# A lower bound from local energies: 6 electrons in 4 orbitals of sulfine with its H4–C–S–O dihedral at 180°

Sulfine (CH₂OS, SMILES C=S=O), with its H4–C–S–O dihedral at 180°. Bond lengths in Å: C–S 1.63; S–O 1.46. We keep 6 electrons in 4 atom-centred combinations of RHF/6-31G orbitals, and freeze the other 26. They are 1 = sp(S), 2 = p(O), 3 = p(C), 4 = p(S). Only the Coulomb integrals (pp|qq) and the larger exchange integrals (pq|pq) are kept, and the mean field of the others is included in h. Off-diagonal elements of h that are smaller than 30 millihartree are dropped.

H = Σ h_pq E_pq + ½ Σ (pq|rs) (E_pq E_rs − δ_qr E_ps), where E_pq = a†_p↑ a_q↑ + a†_p↓ a_q↓. It is defined by these rounded integrals, in units of 10 millihartree, with h_pq = h_qp and (pq|rs) = (qp|rs) = (rs|pq). Any others are zero.
h11 = −258, h22 = −221, h33 = −167, h44 = −232, h24 = −13, h34 = −11
(11|11) = 61, (11|22) = 27, (11|33) = 25, (11|44) = 48, (22|22) = 78, (22|33) = 20, (22|44) = 31, (33|33) = 59, (33|44) = 28, (44|44) = 51
(14|14) = 8

Proved bounds are rounded outwards, and the gaps between them come from the printed numbers. Means, estimates and other approximate numbers below are rounded one at a time, so a list of them can miss its exact total in the last digit, and one that shows as zero may just be small. The bounds and gains that are used to compare choices come from unrounded coefficients, so a proof with rounded ones can differ from them. Choices that are combined are tuned again together, so their gains do not simply add.

The aim is to bound the lowest energy E with three up and three down electrons from below, using only a guess at the sizes of the ground state's amplitudes.

## A trial state

For an upper bound use a Gutzwiller state ψ. Start from the determinant with these molecular orbitals, given as unnormalized combinations of orbitals 1 to 4:
two electrons in each of (1, 0, 0, 0), (0, 20, −5, 2) and (0, 1, 10, 6)
Expand it in occupations of the original orbitals, and multiply each term by g_p for every doubly occupied p, with g = (1, 0.4, 0.3, 1).
Let z1 be the number of electrons in orbital 1 minus one, m1 its up electrons minus its down electrons, and so on. Summing exactly over the determinants of ψ gives, after rounding,
⟨z⟩ ≈ (1.00, 0.73, 0.04, 0.23)
⟨z²⟩ ≈ (1.00, 0.73, 0.23, 0.38)
The off-diagonal elements of h contribute −27.678 to its energy and the rest of H −834.996, both rounded up, so E ≤ −862.67.

## One square for each pair of determinants

Choose any positive number u_I for each determinant I. If H connects I and J by the element t, take the vector v = u_J |I⟩ ± u_I |J⟩, with the sign of t. The nonnegative operator |t| v v†/(u_I u_J) has that same element, and has |t| u_J/u_I and |t| u_I/u_J on its diagonal. Subtracting one of these for every such pair leaves a diagonal operator, with the values
e_I = H_II − Σ_J |H_IJ| u_J/u_I, summed over J ≠ I.
So E is at least the lowest of these local energies, which is Barta's inequality. The off-diagonal elements of H are the h_pq, for an electron that moves between p and q, and the exchange integrals (pq|pq), for two opposite spins that change places or a pair that moves. Measure the local energies from −842, the lowest H_II, and write a determinant by what each orbital holds.

Taking every u = 1 gives Gershgorin's bound.

The lowest local energies are those of these determinants, and of any with the same sum:
|22↑↓⟩: 0 − 2·11 − 13 = −35
|2↑↓2⟩: 4 − 13 − 11 = −20
|2220⟩: 36 − 2·13 − 2·11 − 8 = −20
So E ≥ −842 − 35 = −877. The mean local energy, weighted by u², is about 11.44.
That mean is the energy of u itself when the signs are ignored, so no choice of u can give a bound above it.

## Improving the guess

Raising u for a determinant raises its own local energy and lowers its neighbours'. So u should grow where the local energy is lowest. Take u to be a product of factors g^f, like a Jastrow factor, where each f is a simple function of the occupations. These are the families to try:
- each orbital's charge: z1, z2, z3, z4
- Gutzwiller factors: z1², z2², z3², z4²
- spins across the strong hops: m2 m4, m3 m4
- charges across the strong hops: z2 z4, z3 z4
- both ends of a strong hop charged: z2² z4², z3² z4²
- other pairs of charges: z1 z2, z1 z3, z1 z4, z2 z3
- other coupled spins: m1 m4
A family is promising if it accounts for much of the variation in the local energy. So each round shows the share of its variance, weighted by u², that a least-squares fit gains from the family. But the bound depends only on the lowest local energies, so a family helps only if it tells those determinants from their neighbours. The last column is the lowest local energy with that family added, when all the g are tuned to make it highest (computed, not proved). We take the best by that column, for up to four rounds. After each choice we tune the g with a preference for values near 1, round them, and then adjust them in steps of 0.01 to raise the bound. That preference, as well as the rounding, can leave the bound below the value in the table.

## Round 1

| family | share of the variance | lowest local energy |
| --- | --- | --- |
| each orbital's charge | 83% | −29.3 |
| Gutzwiller factors | 56% | −23.4 |
| spins across the strong hops | 32% | −23.5 |
| charges across the strong hops | 53% | −28.0 |
| both ends of a strong hop charged | 30% | −30.9 |
| other pairs of charges | 83% | −28.7 |
| other coupled spins | 4% | −35.0 |

Take Gutzwiller factors. Tuning, rounding and adjusting the g gives
u = 1.44^(z2²) · 0.7^(z3²) · 0.96^(z4²)

The lowest local energies are those of these determinants, and of any with the same sum, where the ratios are shown rounded:
|22↑↓⟩: 0 − 22·0.67 − 13·0.67 ≈ −23.45
|2↑↓2⟩: 4 − 13·1.500 − 11·0.729 ≈ −23.52
|2220⟩: 36 − 22·1.4881 − 26·0.7234 − 8·1.0000 ≈ −23.55
So E ≥ −842 − 23.55 = −865.55. The mean local energy, weighted by u², is about 7.08.

## Round 2

| family | share of the variance | lowest local energy |
| --- | --- | --- |
| each orbital's charge | 48% | −20.8 |
| spins across the strong hops | 0% | −23.4 |
| charges across the strong hops | 44% | −20.8 |
| both ends of a strong hop charged | 0% | −23.4 |
| other pairs of charges | 43% | −20.8 |
| other coupled spins | 0% | −23.4 |

Take each orbital's charge. Tuning, rounding and adjusting the g gives
u = 0.64^(z2²) · 0.52^(z3²) · 1.07^(z4²) · 1.62^(z1) · 1.58^(z2) · 0.62^(z3) · 0.63^(z4)

The lowest local energies are those of these determinants, and of any with the same sum, where the ratios are shown rounded:
|22↑↓⟩: 0 − 13·0.667 − 11·0.565 − 11·0.548 ≈ −20.91
|2202⟩: 18 − 22·1.7687 ≈ −20.91
|2↑2↓⟩: 28 − 11·2.0909 − 13·1.7174 − 13·0.2731 ≈ −20.88
So E ≥ −842 − 20.92 = −862.92. The mean local energy, weighted by u², is about −15.87.

## Round 3

| family | share of the variance | lowest local energy |
| --- | --- | --- |
| spins across the strong hops | 1% | −20.8 |
| charges across the strong hops | 1% | −20.8 |
| both ends of a strong hop charged | 1% | −20.8 |
| other pairs of charges | 1% | −20.8 |
| other coupled spins | 0% | −20.8 |

None of these beats the previous table's best by more than 2 millihartree, so stop.

## Where the slack is

The bound is about 0.25 below the upper bound. In ψ the squares account for 0.15 of that, and local energies above the lowest for 0.09. Rounding accounts for the remaining 0.01. A perfect u would give about −862.76 (computed, not proved), which is the lowest energy if every off-diagonal element of H is made negative. That is E itself, to these digits, so the fermions' signs cost nothing here.

## Result

So −862.92 ≤ E ≤ −862.67 is proved for this Hamiltonian. The window is 0.25 wide (about 2.5 millihartree). Diagonalizing in floating point gives E ≈ −862.76, which isn't part of the proof.

# The same method for 6 electrons in 4 orbitals of sulfine with its H4–C–S–O dihedral at 110°

Sulfine (CH₂OS, SMILES C=S=O), turned about its C–S bond so that the dihedral H4–C–S–O is 110° (from 180°). Bond lengths in Å: C–S 1.63; S–O 1.46. We keep 6 electrons in 4 atom-centred combinations of RHF/6-31G orbitals, and freeze the other 26. They are 1 = sp(S), 2 = p(O), 3 = p(C), 4 = p(S). Only the Coulomb integrals (pp|qq) and the larger exchange integrals (pq|pq) are kept, and the mean field of the others is included in h. Off-diagonal elements of h that are smaller than 30 millihartree are dropped.

H = Σ h_pq E_pq + ½ Σ (pq|rs) (E_pq E_rs − δ_qr E_ps), where E_pq = a†_p↑ a_q↑ + a†_p↓ a_q↓. It is defined by these rounded integrals, in units of 10 millihartree, with h_pq = h_qp and (pq|rs) = (qp|rs) = (rs|pq). Any others are zero.
h11 = −258, h22 = −231, h33 = −170, h44 = −231, h12 = −6, h13 = 4, h24 = −14, h34 = −10
(11|11) = 61, (11|22) = 28, (11|33) = 25, (11|44) = 48, (22|22) = 78, (22|33) = 22, (22|44) = 32, (33|33) = 56, (33|44) = 28, (44|44) = 50
(14|14) = 8

The aim is to bound the lowest energy E with three up and three down electrons from below, using only a guess at the sizes of the ground state's amplitudes.

## A trial state

For an upper bound use a Gutzwiller state ψ. Start from the determinant with these molecular orbitals, given as unnormalized combinations of orbitals 1 to 4:
two electrons in each of (1, 0, 0, 0), (0, 10, −2, 1) and (0, 1, 10, 6)
Expand it in occupations of the original orbitals, and multiply each term by g_p for every doubly occupied p, with g = (1, 0.4, 0.3, 1).
Summing exactly over the determinants of ψ gives, after rounding,
⟨z⟩ ≈ (1.00, 0.78, 0.03, 0.19)
⟨z²⟩ ≈ (1.00, 0.78, 0.23, 0.36)
The off-diagonal elements of h contribute −26.659 to its energy and the rest of H −846.413, both rounded up, so E ≤ −873.07.

## One square for each pair of determinants

The off-diagonal elements of H are the h_pq, for an electron that moves between p and q, and the exchange integrals (pq|pq), for two opposite spins that change places or a pair that moves. Measure the local energies from −854, the lowest H_II, and write a determinant by what each orbital holds.

Taking every u = 1 gives Gershgorin's bound.

The lowest local energies are those of these determinants, and of any with the same sum:
|22↑↓⟩: 0 − 2·10 − 14 − 4 = −38
|2↑↓2⟩: 10 − 14 − 10 − 6 − 4 = −24
|2220⟩: 31 − 2·14 − 2·10 − 8 = −25
So E ≥ −854 − 38 = −892. The mean local energy, weighted by u², is about 1.69.

## Improving the guess

Take u to be a product of factors g^f, like a Jastrow factor, where each f is a simple function of the occupations. These are the families to try:
- each orbital's charge: z1, z2, z3, z4
- Gutzwiller factors: z1², z2², z3², z4²
- spins across the strong hops: m1 m2, m2 m4, m3 m4
- charges across the strong hops: z1 z2, z2 z4, z3 z4
- both ends of a strong hop charged: z1² z2², z2² z4², z3² z4²
- other pairs of charges: z1 z3, z1 z4, z2 z3
- other coupled spins: m1 m3, m1 m4
The last column is the lowest local energy with that family added, when all the g are tuned to make it highest (computed, not proved).

## Round 1

| family | share of the variance | lowest local energy |
| --- | --- | --- |
| each orbital's charge | 79% | −28.9 |
| Gutzwiller factors | 55% | −24.8 |
| spins across the strong hops | 35% | −27.1 |
| charges across the strong hops | 69% | −28.2 |
| both ends of a strong hop charged | 42% | −28.3 |
| other pairs of charges | 11% | −33.6 |
| other coupled spins | 4% | −35.2 |

Take Gutzwiller factors. Tuning, rounding and adjusting the g gives
u = 2.56^(z1²) · 1.46^(z2²) · 0.78^(z3²) · 0.94^(z4²)

The lowest local energies are those of these determinants, and of any with the same sum, where the ratios are shown rounded:
|22↑↓⟩: 0 − 20·0.733 − 14·0.644 − 4·0.305 ≈ −24.90
|2↑2↓⟩: 29 − 28·1.37240 − 10·1.20513 − 6·0.57031 ≈ −24.90
|↑↓22⟩: 55 − 12·3.7376 − 14·1.5532 − 4·3.2821 ≈ −24.72
So E ≥ −854 − 24.91 = −878.91. The mean local energy, weighted by u², is about −4.00.

## Round 2

| family | share of the variance | lowest local energy |
| --- | --- | --- |
| each orbital's charge | 56% | −20.6 |
| spins across the strong hops | 1% | −24.1 |
| charges across the strong hops | 56% | −20.6 |
| both ends of a strong hop charged | 1% | −24.1 |
| other pairs of charges | 2% | −22.7 |
| other coupled spins | 1% | −24.1 |

Take charges across the strong hops. Tuning, rounding and adjusting the g gives
u = 2.19^(z1²) · 0.86^(z2²) · 0.43^(z3²) · 0.79^(z4²) · 1.48^(z1 z2) · 0.96^(z2 z4) · 0.59^(z3 z4)

The lowest local energies are those of these determinants, and of any with the same sum, where the ratios are shown rounded:
|22↑↓⟩: 0 − 14·0.6207 − 10·0.5998 − 10·0.5527 − 4·0.1327 ≈ −20.75
|2↑↓2⟩: 10 − 14·1.611 − 10·0.544 − 6·0.377 − 4·0.116 ≈ −20.72
|↑↓22⟩: 55 − 4·8.6322 − 14·1.8451 − 6·1.3256 − 6·1.2217 ≈ −20.64
So E ≥ −854 − 20.75 = −874.75. The mean local energy, weighted by u², is about −20.05.

## Round 3

| family | share of the variance | lowest local energy |
| --- | --- | --- |
| each orbital's charge | 28% | −20.2 |
| spins across the strong hops | 13% | −20.3 |
| both ends of a strong hop charged | 13% | −20.3 |
| other pairs of charges | 28% | −20.2 |
| other coupled spins | 13% | −20.3 |

Take each orbital's charge. Tuning, rounding and adjusting the g gives
u = 2.01^(z1²) · 0.65^(z2²) · 0.56^(z3²) · 0.75^(z4²) · 1.23^(z1 z2) · 0.7^(z2 z4) · 0.75^(z3 z4) · 1.24^(z1) · 1.38^(z2) · 0.65^(z3) · 0.9^(z4)

The lowest local energies are those of these determinants, and of any with the same sum, where the ratios are shown rounded:
|22↑↓⟩: 0 − 14·0.612 − 10·0.578 − 10·0.543 − 4·0.119 ≈ −20.25
|2220⟩: 31 − 20·1.7308 − 28·0.5710 − 8·0.0960 ≈ −20.37
|↑22↓⟩: 59 − 4·8.422 − 6·2.779 − 10·1.298 − 8·1.000 − 14·0.564 ≈ −20.24
So E ≥ −854 − 20.38 = −874.38. The mean local energy, weighted by u², is about −20.22.

## Round 4

| family | share of the variance | lowest local energy |
| --- | --- | --- |
| spins across the strong hops | 0% | −20.2 |
| both ends of a strong hop charged | 0% | −20.2 |
| other pairs of charges | 0% | −20.2 |
| other coupled spins | 0% | −20.2 |

None of these beats the previous table's best by more than 2 millihartree, so stop.

## Where the slack is

The bound is about 1.31 below the upper bound. In ψ the squares account for 1.16 of that, and local energies above the lowest for 0.15. A perfect u would make all the local energies equal, and give about −874.23 (computed, not proved), which is the lowest energy if every off-diagonal element of H is made negative. The rest of the way to E is the price of ignoring the signs, which can't all be favourable around every loop of moves.

## Result

So −874.38 ≤ E ≤ −873.07 is proved for this Hamiltonian. The window is 1.31 wide (about 13 millihartree). Diagonalizing in floating point gives E ≈ −873.32, which isn't part of the proof.

# The same method for 6 electrons in 4 orbitals of sulfine with its H4–C–S–O dihedral at 100°

Sulfine (CH₂OS, SMILES C=S=O), turned about its C–S bond so that the dihedral H4–C–S–O is 100° (from 180°). Bond lengths in Å: C–S 1.63; S–O 1.46. We keep 6 electrons in 4 atom-centred combinations of RHF/6-31G orbitals, and freeze the other 26. They are 1 = sp(S), 2 = p(O), 3 = p(C), 4 = p(S). Only the Coulomb integrals (pp|qq) and the larger exchange integrals (pq|pq) are kept, and the mean field of the others is included in h. Off-diagonal elements of h that are smaller than 30 millihartree are dropped.

H = Σ h_pq E_pq + ½ Σ (pq|rs) (E_pq E_rs − δ_qr E_ps), where E_pq = a†_p↑ a_q↑ + a†_p↓ a_q↓. It is defined by these rounded integrals, in units of 10 millihartree, with h_pq = h_qp and (pq|rs) = (qp|rs) = (rs|pq). Any others are zero.
h11 = −258, h22 = −234, h33 = −170, h44 = −231, h12 = 8, h13 = 4, h24 = 15, h34 = −9
(11|11) = 61, (11|22) = 28, (11|33) = 25, (11|44) = 48, (22|22) = 78, (22|33) = 22, (22|44) = 33, (33|33) = 56, (33|44) = 28, (44|44) = 50
(14|14) = 8

The aim is to bound the lowest energy E with three up and three down electrons from below, using only a guess at the sizes of the ground state's amplitudes.

## A trial state

For an upper bound use a Gutzwiller state ψ. Start from the determinant with these molecular orbitals, given as unnormalized combinations of orbitals 1 to 4:
two electrons in each of (1, 0, 0, 0), (0, 5, 1, −1) and (0, −1, 10, 5)
Expand it in occupations of the original orbitals, and multiply each term by g_p for every doubly occupied p, with g = (0.9, 0.5, 0.3, 1).
Summing exactly over the determinants of ψ gives, after rounding,
⟨z⟩ ≈ (1.00, 0.72, 0.13, 0.14)
⟨z²⟩ ≈ (1.00, 0.73, 0.25, 0.37)
The off-diagonal elements of h contribute −27.662 to its energy and the rest of H −848.228, both rounded up, so E ≤ −875.89.

## One square for each pair of determinants

The off-diagonal elements of H are the h_pq, for an electron that moves between p and q, and the exchange integrals (pq|pq), for two opposite spins that change places or a pair that moves. Measure the local energies from −858, the lowest H_II, and write a determinant by what each orbital holds.

Taking every u = 1 gives Gershgorin's bound.

The lowest local energies are those of these determinants, and of any with the same sum:
|22↑↓⟩: 0 − 2·9 − 15 − 4 = −37
|2↑↓2⟩: 13 − 15 − 9 − 8 − 4 = −23
|2220⟩: 29 − 2·15 − 2·9 − 8 = −27
So E ≥ −858 − 37 = −895. The mean local energy, weighted by u², is about 1.31.

## Improving the guess

Take u to be a product of factors g^f, like a Jastrow factor, where each f is a simple function of the occupations. These are the families to try:
- each orbital's charge: z1, z2, z3, z4
- Gutzwiller factors: z1², z2², z3², z4²
- spins across the strong hops: m1 m2, m2 m4, m3 m4
- charges across the strong hops: z1 z2, z2 z4, z3 z4
- both ends of a strong hop charged: z1² z2², z2² z4², z3² z4²
- other pairs of charges: z1 z3, z1 z4, z2 z3
- other coupled spins: m1 m3, m1 m4
The last column is the lowest local energy with that family added, when all the g are tuned to make it highest (computed, not proved).

## Round 1

| family | share of the variance | lowest local energy |
| --- | --- | --- |
| each orbital's charge | 77% | −27.6 |
| Gutzwiller factors | 55% | −25.0 |
| spins across the strong hops | 35% | −27.4 |
| charges across the strong hops | 69% | −27.1 |
| both ends of a strong hop charged | 43% | −27.6 |
| other pairs of charges | 12% | −32.7 |
| other coupled spins | 3% | −34.4 |

Take Gutzwiller factors. Tuning, rounding and adjusting the g gives
u = 2.14^(z1²) · 1.44^(z2²) · 0.82^(z3²) · 0.93^(z4²)

The lowest local energies are those of these determinants, and of any with the same sum, where the ratios are shown rounded:
|2↑↓2⟩: 13 − 15·1.5484 − 9·0.8817 − 8·0.6729 − 4·0.3832 ≈ −25.08
|2220⟩: 29 − 18·1.3113 − 30·0.7467 − 8·1.0000 ≈ −25.00
|↑↓22⟩: 58 − 16·3.08 − 15·1.55 − 4·2.61 ≈ −24.97
So E ≥ −858 − 25.08 = −883.08. The mean local energy, weighted by u², is about −2.81.

## Round 2

| family | share of the variance | lowest local energy |
| --- | --- | --- |
| each orbital's charge | 54% | −19.8 |
| spins across the strong hops | 1% | −23.8 |
| charges across the strong hops | 55% | −19.6 |
| both ends of a strong hop charged | 1% | −23.8 |
| other pairs of charges | 2% | −22.1 |
| other coupled spins | 1% | −23.8 |

Take charges across the strong hops. Tuning, rounding and adjusting the g gives
u = 1.98^(z1²) · 0.85^(z2²) · 0.42^(z3²) · 0.77^(z4²) · 1.46^(z1 z2) · 0.91^(z2 z4) · 0.6^(z3 z4)

The lowest local energies are those of these determinants, and of any with the same sum, where the ratios are shown rounded:
|2↑↓2⟩: 13 − 15·1.6117 − 9·0.5455 − 8·0.3907 − 4·0.1273 ≈ −19.72
|2202⟩: 21 − 18·2.039 − 8·0.494 ≈ −19.65
|2220⟩: 29 − 18·1.6883 − 30·0.5714 − 8·0.1399 ≈ −19.65
So E ≥ −858 − 19.72 = −877.72. The mean local energy, weighted by u², is about −19.17.

## Round 3

| family | share of the variance | lowest local energy |
| --- | --- | --- |
| each orbital's charge | 25% | −19.3 |
| spins across the strong hops | 14% | −19.3 |
| both ends of a strong hop charged | 14% | −19.3 |
| other pairs of charges | 25% | −19.3 |
| other coupled spins | 14% | −19.3 |

Take each orbital's charge. Tuning, rounding and adjusting the g gives
u = 1.86^(z1²) · 0.67^(z2²) · 0.54^(z3²) · 0.76^(z4²) · 1.2^(z1 z2) · 0.71^(z2 z4) · 0.76^(z3 z4) · 1.23^(z1) · 1.35^(z2) · 0.69^(z3) · 0.87^(z4)

The lowest local energies are those of these determinants, and of any with the same sum, where the ratios are shown rounded:
|22↑↓⟩: 0 − 15·0.6092 − 9·0.6032 − 9·0.4834 − 4·0.1357 ≈ −19.46
|2↑↓2⟩: 13 − 15·1.6416 − 9·0.5635 − 8·0.2807 − 4·0.1238 ≈ −19.44
|2022⟩: 95 − 30·3.41627 − 16·0.75038 ≈ −19.49
So E ≥ −858 − 19.5 = −877.5. The mean local energy, weighted by u², is about −19.30.

## Round 4

| family | share of the variance | lowest local energy |
| --- | --- | --- |
| spins across the strong hops | 0% | −19.3 |
| both ends of a strong hop charged | 0% | −19.3 |
| other pairs of charges | 0% | −19.3 |
| other coupled spins | 0% | −19.3 |

None of these beats the previous table's best by more than 2 millihartree, so stop.

## Where the slack is

The bound is about 1.61 below the upper bound. In ψ the squares account for 1.41 of that, and local energies above the lowest for 0.20. A perfect u would make all the local energies equal, and give about −877.31 (computed, not proved), which is the lowest energy if every off-diagonal element of H is made negative. The rest of the way to E is the price of ignoring the signs, which can't all be favourable around every loop of moves.

## Result

So −877.50 ≤ E ≤ −875.89 is proved for this Hamiltonian. The window is 1.61 wide (about 16 millihartree). Diagonalizing in floating point gives E ≈ −876.19, which isn't part of the proof.